The order of the low levels of Li₂⁴⁺ beside a charge −1/2 (isosceles triangle with apex angle 90°, R = 1.25 bohr)

Two electrons move in the continuum around fixed point charges: Li(1) and Li(2) are each a distance R from X, at an angle of 90°, where R = 1.25. In atomic units Ĥ = h₁ + h₂ + 1/r₁₂, with h = −∇²/2 − 3/r_Li(1) + (1/2)/r_X − 3/r_Li(2). Energies omit the Coulomb energy among the centres, −2·(3/2)/1.25 + 9/1.7678 ≈ 2.691. The point group is C2v, with Li(1) at (0, 0.88, −0.07), X at (0, 0, 0.82) and Li(2) at (0, −0.88, −0.07). Levels are numbered 1¹A₁, 2¹A₁, … in each sector. How much of their order can be proved?

Bounds are rounded outwards (lower ones down, upper ones up). Gaps come from the printed numbers.

The states of h below −1.14 are counted by the eigenvalues above 1 of its Birman–Schwinger kernel. Expanding that in 1518 Sturmians, with a bound on the rest, shows that eigenvalue number 15 is at most 0.98, so there are only 14: 7×a₁ + 3×b₂ + 3×b₁ + a₂. Gaussian orbitals |i⟩ approximate those, and 3×a₁ + 3×b₂ + a₂ + b₁ more allow for correlation. Bounds on their residuals prove h ≥ Σ eᵢ|i⟩⟨i| − 1.14(1 − P), where P projects on all 22. These are the main ones used below, with their radius about the centre of |charge|, their mean inverse distance from each kind of centre (which shows where they sit) and their e:

orbital | √⟨r²⟩ | ⟨1/r_Li(1)⟩ | ⟨1/r_X⟩ | e
1a₁ | 1.00 | 1.74 | 0.83 | −5.959
1b₂ | 1.06 | 1.85 | 0.78 | −5.649
2a₁ | 1.50 | 0.82 | 0.59 | −2.503
1b₁ | 1.56 | 0.72 | 0.65 | −2.487
3a₁ | 1.5 | 0.83 | 0.96 | −2.273
4a₁ | 2.2 | 0.61 | 0.55 | −2.067
2b₂ | 2.4 | 0.61 | 0.44 | −1.877

Without repulsion a configuration has its bare energy, the sum of its e. A state with an electron outside P is only known to lie above −5.959 − 1.14 = −7.099, a ceiling on every bound from these orbitals. Bazley's projection restores part of the repulsion: by Cauchy–Schwarz, 1/r₁₂ is at least the operator that is (Q r₁₂ Q)⁻¹ on a set Q of configurations and 0 elsewhere, so that replacement lowers every level. Here Q holds all 484 products, and the true Ĥ in the same space gives upper bounds (16 s). Each gap is relative to the level's distance below the one-electron ion at −5.958.

level | leading configuration (uncertified) | its bare energy | lower | upper | gap
1¹A₁ | (1a₁)² 73% | −5.959 − 5.959 = −11.918 | −11.117 | −11.102 | 0.29%
1³B₂ | 1a₁ 1b₂ over 99% | −5.959 − 5.649 = −11.608 | −11.032 | −11.025 | 0.14%
1¹B₂ | 1a₁ 1b₂ 97% | −5.959 − 5.649 = −11.608 | −10.033 | −9.866 | 4.3%
2¹A₁ | (1b₂)² 71% | −5.649 − 5.649 = −11.298 | −9.937 | −9.778 | 4.2%
1³B₁ | 1a₁ 1b₁ 96% | −5.959 − 2.487 = −8.446 | −7.837 | −7.819 | 0.97%
1³A₁ | 1a₁ 2a₁ 92% | −5.959 − 2.503 = −8.462 | −7.828 | −7.809 | 1.0%
1¹B₁ | 1a₁ 1b₁ 94% | −5.959 − 2.487 = −8.446 | −7.788 | −7.756 | 1.8%
3¹A₁ | 1a₁ 2a₁ 80% | −5.959 − 2.503 = −8.462 | −7.766 | −7.728 | 2.1%
2³A₁ | 1a₁ 3a₁ 87% | −5.959 − 2.273 = −8.232 | −7.581 | −7.554 | 1.7%
3³A₁ | 1a₁ 4a₁ 91% | −5.959 − 2.067 = −8.026 | −7.556 | −7.537 | 1.2%
1¹A₂ | 1b₂ 1b₁ 81% | −5.649 − 2.487 = −8.136 | −7.548 | −7.529 | 1.2%
1³A₂ | 1b₂ 1b₁ 88% | −5.649 − 2.487 = −8.136 | −7.544 | −7.526 | 1.1%
2³B₂ | 1b₂ 2a₁ 84% | −5.649 − 2.503 = −8.152 | −7.537 | −7.519 | 1.2%
4¹A₁ | 1a₁ 4a₁ 88% | −5.959 − 2.067 = −8.026 | −7.529 | −7.497 | 2.1%
2¹B₂ | 1b₂ 2a₁ 62% | −5.649 − 2.503 = −8.152 | −7.523 | −7.502 | 1.4%
5¹A₁ | 1a₁ 3a₁ 77% | −5.959 − 2.273 = −8.232 | −7.488 | −7.414 | 5.1%
3³B₂ | 1a₁ 2b₂ 70% | −5.959 − 1.877 = −7.836 | −7.419 | −7.402 | 1.2%
3¹B₂ | 1a₁ 2b₂ 50% | −5.959 − 1.877 = −7.836 | −7.418 | −7.399 | 1.3%
4³B₂ | 1b₂ 3a₁ 64% | −5.649 − 2.273 = −7.922 | −7.298 | −7.269 | 2.2%

The same calculation puts every other level at −7.223 or above, so exactly 10·1 + 9·3 = 37 states lie lower, counting each level's spin and spatial degeneracy. The proved order is 1¹A₁ < 1³B₂ < {1¹B₂, 2¹A₁} < {1³B₁, 1³A₁} < {1¹B₁, 3¹A₁} < {2³A₁, 3³A₁, 1¹A₂, 1³A₂, 2³B₂, 4¹A₁, 2¹B₂} < {5¹A₁, 3³B₂, 3¹B₂} < 4³B₂, with chains of overlapping enclosures in braces. Within braces, 2³A₁ lies below 1¹A₂, 1³A₂, 2³B₂ and 4¹A₁; 3³A₁ lies below 4¹A₁ and 2¹B₂; 1¹A₂ and 1³A₂ lie below 2¹B₂. Repulsion puts 4¹A₁ below 5¹A₁, although 1a₁ 4a₁ starts 0.206 above 1a₁ 3a₁.

Separate Temple–Lehmann bounds with correlated Gaussians narrow 1¹A₁ to [−11.1032552, −11.1032376], 1³B₂ to [−11.0253423, −11.0253296], 1¹B₂ to [−9.8802972, −9.8802800] and 2¹A₁ to [−9.792295, −9.792228]. That sharpens the order to 1¹A₁ < 1³B₂ < 1¹B₂ < 2¹A₁ < {1³B₁, 1³A₁} < {1¹B₁, 3¹A₁} < {2³A₁, 3³A₁, 1¹A₂, 1³A₂, 2³B₂, 4¹A₁, 2¹B₂} < {5¹A₁, 3³B₂, 3¹B₂} < 4³B₂. Within braces, 2³A₁ lies below 1¹A₂, 1³A₂, 2³B₂ and 4¹A₁; 3³A₁ lies below 4¹A₁ and 2¹B₂; 1¹A₂ and 1³A₂ lie below 2¹B₂.

Where one configuration makes up at least half of both a triplet and a singlet of the same symmetry, the best of these enclosures test Hund's rule. The means are those of the pure configuration in each spin:

configuration | levels | ⟨r₁₂⟩ | ⟨1/r₁₂⟩ | singlet − triplet | lower level
1a₁ 1b₂ | 1³B₂, 1¹B₂ | 1.83, 0.728 | 0.586, 1.88 | [1.1450324, 1.1450623] | triplet
1a₁ 1b₁ | 1³B₁, 1¹B₁ | 1.77, 1.66 | 0.664, 0.769 | [0.031, 0.081] | triplet
1a₁ 2a₁ | 1³A₁, 3¹A₁ | 1.68, 1.59 | 0.700, 0.849 | [0.043, 0.100] | triplet
1a₁ 3a₁ | 2³A₁, 5¹A₁ | 1.69, 1.61 | 0.711, 0.865 | [0.066, 0.167] | triplet
1a₁ 4a₁ | 3³A₁, 4¹A₁ | 2.25, 2.22 | 0.528, 0.606 | [0.008, 0.059] | triplet
1b₂ 1b₁ | 1³A₂, 1¹A₂ | 1.76, 1.74 | 0.672, 0.732 | [−0.022, 0.015] | undecided
1b₂ 2a₁ | 2³B₂, 2¹B₂ | 1.71, 1.63 | 0.696, 0.821 | [−0.004, 0.035] | undecided
1a₁ 2b₂ | 3³B₂, 3¹B₂ | 2.37, 2.35 | 0.516, 0.586 | [−0.016, 0.020] | undecided